Effective mass along ∇x from the ground state's density, in a rectangular lattice with plane group p2mm

In the infinite continuum, H = −∇² + (∇²√ρ)/√ρ has ground state √ρ, where

ρ = 1 + 0.5 C₁ − 0.35 C₂
C₁ = cos x
C₂ = cos x cos y

The coordinates are the phases of the reciprocal basis vectors, in which ∇² = ∂x² + 1.5∂y². For small k along ∇x the lowest band is φ|k|². Bound φ = m/m*, which is also a mean-field condensate's superfluid fraction at this density.

Bounds are rounded outwards (lower ones down, upper ones up). Percentages come from the printed numbers.

For periodic u, the state √ρ exp(iκ(x + u)) has energy κ²J, where J = ⟨ρ|∇(x + u)|²⟩ is a mean over the cell. The best u is exact to order κ², so φ = min J. Term by term, 0.15 ≤ ρ ≤ 1.85, so φ ≥ 0.15. By Cauchy–Schwarz, any conserved current also gives a lower bound. A uniform one gives φ ≥ 1/⟨1/ρ⟩ ≥ 0.77, and straight streamlines (Leggett) the mean of each line's harmonic mean, φ ≥ 0.81. At fixed x, ρ averages to 1 + 0.5 cos x, so the best u(x) gives the harmonic mean of that, φ ≤ 0.87.

Any u has a residual r = ∇·ρ∇(x + u), and correcting it would lower J by exactly ⟨r (−∇·ρ∇)⁻¹ r⟩. Replacing ρ there by its extremes puts the minimum between J − R/0.15 and J − R/1.85, where R = ⟨r (−∇²)⁻¹ r⟩. These five waves are needed, with −∇²f = tf:

wave | t | mean square
f₁ = sin x | 1 | 1/2
f₂ = sin x cos y | 2.5 | 1/4
f₃ = sin 2x | 4 | 1/2
f₄ = sin 2x cos y | 5.5 | 1/4
f₅ = sin 2x cos 2y | 10 | 1/4

∇x·∇C₁ = −f₁ and ∇x·∇C₂ = −f₂. So u = 0 has r = −0.5 f₁ + 0.35 f₂ and R = 0.5²×(1/2)/1 + 0.35²×(1/4)/2.5 ≈ 0.1373, giving 0.08 ≤ φ ≤ 0.93, which gains nothing from below. Next vary u in f₁ and f₂.

−∇·(C₁∇f₁) = f₃
−∇·(C₂∇f₁) = f₄
−∇·(C₁∇f₂) = (7/4) f₄
−∇·(C₂∇f₂) = (1/2) f₃ + (5/4) f₅

With coefficients c₁ and c₂, J = 1 + 0.5 c₁ − 0.175 c₂ + 0.5 c₁² + 0.625 c₂². Near its minimum, u = −0.5 f₁ + 0.14 f₂ has J ≈ 0.8628 and
r = 0.2745 f₃ − 0.2975 f₄ + 0.06125 f₅.
Then R ≈ 0.01354 (69.6% from f₃, 29.7% from f₄ and the rest from f₅), so 0.772 ≤ φ ≤ 0.856. The best u has the symmetry of ∇x·∇ρ, and all such waves up to a cutoff give:

symmetrized waves in u | J ≤ | φ ≥ | φ ≤ | width/(1 − φ) | time
2 with t ≤ 2.5 | 0.863 | 0.772 | 0.856 | 54% | 0.7 ms
5 with t ≤ 7 | 0.848 | 0.831 | 0.847 | 10% | 0.7 ms
11 with t ≤ 16 | 0.8445 | 0.8420 | 0.8443 | 1.5% | 0.6 ms
26 with t ≤ 38.5 | 0.843848 | 0.843749 | 0.843840 | 0.058% | 0.7 ms
58 with t ≤ 88 | 0.8438205 | 0.8438185 | 0.8438203 | 0.0012% | 1 ms

So 1.1850864 ≤ m*/m ≤ 1.1850890. Second order in ρ − 1 gives 1 − 0.1373, which is provably too high, by about 12% of 1 − φ. Along ∇y, φ lies in [0.977, 0.978], so that direction is lighter.

Changing the modulation gives:

ρ | second order | certified φ
1 + 0.25 C₁ − 0.175 C₂ | 0.966 | [0.964, 0.965]
1 − 0.35 C₂ | 0.988 | [0.987, 0.988]
1 + 0.5 C₁ | 0.875 | [0.866, 0.867]